Completing the square for a hindered plane rotor

A plane rotor has H = −d²/dθ² + V with V = −(1/2) cos θ + 9 cos 3θ, on 2π-periodic functions and in units of its rotational constant. E₀ is its lowest energy. Bound E₀ from below by factorizing H, and from above by a trial state.

The ground state has no node, so work among states even in θ. With c = cos θ ∈ [−1, 1], V = 36c³ − 55c/2.

For real W(θ), integrating ‖ψ′ + Wψ‖² by parts gives H = A†A + U, with A = d/dθ + W and U = V + W′ − W². As A†A ≥ 0, E₀ ≥ inf U, and a number lies under U if the difference can be written with no negative term.

With W = ac² sin θ, U = a²c⁶ − a²c⁴ + (3a + 36)c³ − (2a + 55/2)c, and inf U is largest near a = −3.71. For W = −4c² sin θ,
  W′ = 8c − 12c³ and W² = 16c⁴ − 16c⁶
  U = 16c⁶ − 16c⁴ + 24c³ − 39c/2
  U + 8 = 16c⁶ − 16c⁴ + 24c³ − 39c/2 + 8 = (c − 3/5)²[(c + 1)[(c + 1)[16(c − 2/5)² + 208/25] + 1208/125] + 168/125] + (381c/6250 + 376/3125) ≥ 0
so E₀ ≥ −8.

With W = (bc² + a) sin θ, U = b²c⁶ + (2ab − b²)c⁴ + (3b + 36)c³ + (a² − 2ab)c² + (a − 2b − 55/2)c − a², and inf U is largest near a = 1.76 and b = −6.85. For W = (7/4 − 27c²/4) sin θ,
  W′ = 61c/4 − 81c³/4 and W² = −729c⁶/16 + 1107c⁴/16 − 427c²/16 + 49/16
  U = 729c⁶/16 − 1107c⁴/16 + 63c³/4 + 427c²/16 − 49c/4 − 49/16
  U + 9/2 = (c − 1/4)²[(729/16)(c² + c/4 − 7/10)² + (189/640)(c − 1/12)² + 15571/102400] + (2131/65536 − 85c/8192) ≥ 0
so E₀ ≥ −9/2 = −4.5.

Upper bound. The mean energy of any trial state is at least E₀. Take ψ = 1 + c, so that ψ′ = −sin θ. Averaging over the normalized measure, ⟨cⁿ⁺²⟩/⟨cⁿ⟩ = (n + 1)/(n + 2) and odd moments vanish, so ⟨c²⟩ = 1/2 and ⟨c⁴⟩ = 3/8. Then
  norm = ⟨c² + 2c + 1⟩ = 1/2 + 1 = 3/2
  kinetic = ⟨−c² + 1⟩ = −1/2 + 1 = 1/2
  potential = ⟨36c⁵ + 72c⁴ + 17c³/2 − 55c² − 55c/2⟩ = 27 − 55/2 = −1/2
and E₀ ≤ (1/2 − 1/2)/(3/2) = 0.

A more flexible state does better. Take ψ = 1 + 2c − 2c², so that ψ′ = (4c − 2) sin θ. With ⟨c⁶⟩ = 5/16 as well,
  norm = ⟨4c⁴ − 8c³ + 4c + 1⟩ = 3/2 + 1 = 5/2
  kinetic = ⟨−16c⁴ + 16c³ + 12c² − 16c + 4⟩ = −6 + 6 + 4 = 4
  potential = ⟨144c⁷ − 288c⁶ − 110c⁵ + 364c⁴ + 36c³ − 110c² − 55c/2⟩ = −90 + 273/2 − 55 = −17/2
and E₀ ≤ (4 − 17/2)/(5/2) = −9/5 = −1.8.

So −4.50 ≤ E₀ ≤ −1.80, a gap of 48% of the zero-point energy (5.66). Numerically (uncertified) E₀ ≈ −3.594. On the same scale the lower bounds −8.00 and −4.50 miss it by 78% and 16%, and the upper bounds 0.00 and −1.80 by 63% and 32%. In the numerical state, and for the last W, ⟨A†A⟩ makes up 26% of E₀ + 9/2 and ⟨U + 9/2⟩ the other 74%.